Uncertainty principles compared for a Coulomb-plus-quartic potential in three dimensions

(a) A particle in three dimensions has H = −∇² + V with V = 9r⁴ − 4/r (ħ²/2m = 1). E₀ is its lowest energy. Find which inequalities for the kinetic energy T bound E₀, and how well.
(b) As in (a), with V = 9r⁴ − 6/r.
(c) As in (a), with V = 9r⁴ − 10/r.

Bounds are rounded outwards (lower ones down, upper ones up). Gaps and percentages come from the rounded numbers as printed.

(a) The ground state has no node, so work among radial states. Here ∇²ψ = ψ″ + 2ψ′/r, with weight r².

The radial field r^q has divergence (q + 2)r^(q − 1), so Cauchy–Schwarz gives 4T⟨r^(2q)⟩ ≥ (q + 2)²⟨r^(q − 1)⟩². The power means ⟨r^k⟩^(1/k) grow with k.

Hardy, q = −1. T ≥ (1/4)⟨1/r²⟩, so H ≥ U = 9r⁴ − 4/r + 1/(4r²), and
  r²(U + 16) = 9r⁶ + 16r² − 4r + 1/4 = 16(r − 1/8)² + 9r⁶ ≥ 0
gives E₀ ≥ −16.

Coulomb, q = 0. With s = 1/⟨1/r⟩, T ≥ 1/s², while ⟨r⁴⟩ ≥ s⁴ and ⟨1/r⟩ = 1/s. So ⟨H⟩ ≥ F = 9s⁴ − 4/s + 1/s², and
  s²(F + 100/27) = 9s⁶ + 100s²/27 − 4s + 1 = s(s − 2/5)²(9s³ + 36s²/5 + 108s/25 + 288/125) + (16388/3375)(s − 9/20)² + 14s/9375 + 209/12500 ≥ 0
gives E₀ ≥ −100/27 > −3.71.

Heisenberg, q = 1. With s = √⟨r²⟩, T ≥ 9/(4s²). But ⟨1/r⟩ ≥ 1/s points the wrong way for −4/r, so the minimum of 9s⁴ − 4/s + 9/(4s²), about 0.7315, is not shown to be a bound. Numerically it lies above E₀.

Sharing T. A share α holds off the attraction, as αT − 4⟨1/r⟩ ≥ −4/α by q = 0, and the rest uses q = 1, with s = √⟨r²⟩ and T ≥ 9/(4s²). The best share is near 0.75. For α = 2/3 the rest is at least F = 9s⁴ + 3/(4s²), and
  s²(F − 16/5) = 9s⁶ − 16s²/5 + 3/4 = 9s²(s² − 1/3)² + 6(s² − 7/20)² + 3/200 ≥ 0
gives E₀ ≥ −6 + 16/5 = −14/5 = −2.8.

Upper bound. The mean energy of any trial state is at least E₀. The state ψ = e^(−a²r²/2) has ⟨rⁿ⁺²⟩/⟨rⁿ⟩ = (n + 3)/(2a²) and ⟨r⟩ = 2/(√π·a), and kinetic energy 3a²/2. So ⟨H⟩ = 3a²/2 + 135/(4a⁴) − 8a/√π, which has a minimum near a = 2.26, and a = 9/4 gives E₀ ≤ 243/32 + 320/243 − 18/√π < −1.24.

So −2.80 ≤ E₀ ≤ −1.24, a gap of 19% of the kinetic energy (8.29). Numerically (uncertified) E₀ ≈ −1.602. On the same scale the lower bounds −16.00, −3.71 and −2.80 miss it by 174%, 25% and 14%, and the upper by 4.4%.

(b) Hardy, q = −1. T ≥ (1/4)⟨1/r²⟩, so H ≥ U = 9r⁴ − 6/r + 1/(4r²), and
  r²(U + 36) = 9r⁶ + 36r² − 6r + 1/4 = 36(r − 1/12)² + 9r⁶ ≥ 0
gives E₀ ≥ −36.

Coulomb, q = 0. With s = 1/⟨1/r⟩, T ≥ 1/s², while ⟨r⁴⟩ ≥ s⁴ and ⟨1/r⟩ = 1/s. So ⟨H⟩ ≥ F = 9s⁴ − 6/s + 1/s², and
  s²(F + 9) = 9s⁶ + 9s² − 6s + 1 = 9(s − 1/3)² + 9s⁶ ≥ 0
gives E₀ ≥ −9.

Heisenberg, q = 1. With s = √⟨r²⟩, T ≥ 9/(4s²). But ⟨1/r⟩ ≥ 1/s points the wrong way for −6/r, so the minimum of 9s⁴ − 6/s + 9/(4s²), about −2.655, is not shown to be a bound. Numerically it lies above E₀.

Sharing T. A share α holds off the attraction, as αT − 6⟨1/r⟩ ≥ −9/α by q = 0, and the rest uses q = 1, with s = √⟨r²⟩ and T ≥ 9/(4s²). The best share is near 0.92. For α = 7/8 the rest is at least F = 9s⁴ + 9/(32s²), and
  s²(F − 27/16) = 9s⁶ − 27s²/16 + 9/32 = (s² − 1/4)²(9s² + 9/2) ≥ 0
gives E₀ ≥ −72/7 + 27/16 = −963/112 > −8.60.

Upper bound. The state ψ = e^(−ar) has ⟨rⁿ⁺¹⟩/⟨rⁿ⟩ = (n + 3)/(2a), and kinetic energy a². So ⟨H⟩ = a² + 405/(2a⁴) − 6a, which has a minimum near a = 3.64, and a = 7/2 gives E₀ ≤ 49/4 + 3240/2401 − 21 = −71075/9604 < −7.40.

A more flexible state does better. Take ψ = (1 + 5r/2)φ with φ = e^(−5r), so that ψ′/φ = −25r/2 − 5/2. Averaging over the normalized φ², ⟨rⁿ⁺¹⟩/⟨rⁿ⟩ = (n + 3)/10, so ⟨1/r⟩ = 5, ⟨r⟩ = 3/10, ⟨r²⟩ = 3/25, ⟨r⁴⟩ = 9/250, ⟨r⁵⟩ = 63/2500 and ⟨r⁶⟩ = 63/3125. Then
  norm = ⟨25r²/4 + 5r + 1⟩ = 3/4 + 3/2 + 1 = 13/4
  kinetic = ⟨625r²/4 + 125r/2 + 25/4⟩ = 75/4 + 75/4 + 25/4 = 175/4
  potential = ⟨225r⁶/4 + 45r⁵ + 9r⁴ − 75r/2 − 30 − 6/r⟩ = 567/500 + 567/500 + 81/250 − 45/4 − 30 − 30 = −34329/500
and E₀ ≤ (175/4 − 34329/500)/(13/4) = −958/125 < −7.66.

So −8.60 ≤ E₀ ≤ −7.66, a gap of 7.9% of the kinetic energy (11.9). Numerically (uncertified) E₀ ≈ −7.812. On the same scale the lower bounds −36.00, −9.00 and −8.60 miss it by 237%, 10% and 6.6%, and the upper bounds −7.40 and −7.66 by 3.5% and 1.3%.

(c) Hardy, q = −1. T ≥ (1/4)⟨1/r²⟩, so H ≥ U = 9r⁴ − 10/r + 1/(4r²), and
  r²(U + 100) = 9r⁶ + 100r² − 10r + 1/4 = 100(r − 1/20)² + 9r⁶ ≥ 0
gives E₀ ≥ −100.

Coulomb, q = 0. With s = 1/⟨1/r⟩, T ≥ 1/s², while ⟨r⁴⟩ ≥ s⁴ and ⟨1/r⟩ = 1/s. So ⟨H⟩ ≥ F = 9s⁴ − 10/s + 1/s², and
  s²(F + 25) = 9s⁶ + 25s² − 10s + 1 = 25(s − 1/5)² + 9s⁶ ≥ 0
gives E₀ ≥ −25.

Heisenberg, q = 1. With s = √⟨r²⟩, T ≥ 9/(4s²). But ⟨1/r⟩ ≥ 1/s points the wrong way for −10/r, so the minimum of 9s⁴ − 10/s + 9/(4s²), about −10.78, is not shown to be a bound. Numerically it lies above E₀.

Sharing T. A share α holds off the attraction, as αT − 10⟨1/r⟩ ≥ −25/α by q = 0, and the rest uses q = 1, with s = √⟨r²⟩ and T ≥ 9/(4s²). The best share is near 0.994. For α = 99/100 the rest is at least F = 9s⁴ + 9/(400s²), and
  s²(F − 1/4) = 9s⁶ − s²/4 + 9/400 = (s² − 1/10)²(9s² + 9/5) + s²/50 + 9/2000 ≥ 0
gives E₀ ≥ −2500/99 + 1/4 = −9901/396 > −25.01.

Upper bound. The state ψ = e^(−ar) has ⟨rⁿ⁺¹⟩/⟨rⁿ⟩ = (n + 3)/(2a), and kinetic energy a². So ⟨H⟩ = a² + 405/(2a⁴) − 10a, which has a minimum near a = 5.12, and a = 51/10 gives E₀ ≤ 2601/100 + 25000/83521 − 51 < −24.69.

So −25.00 ≤ E₀ ≤ −24.69, a gap of 1.2% of the kinetic energy (26.0). Numerically (uncertified) E₀ ≈ −24.717. On the same scale the lower bounds −100.00, −25.00 and −25.01 miss it by 290%, 1.1% and 1.1%, and the upper by 0.10%.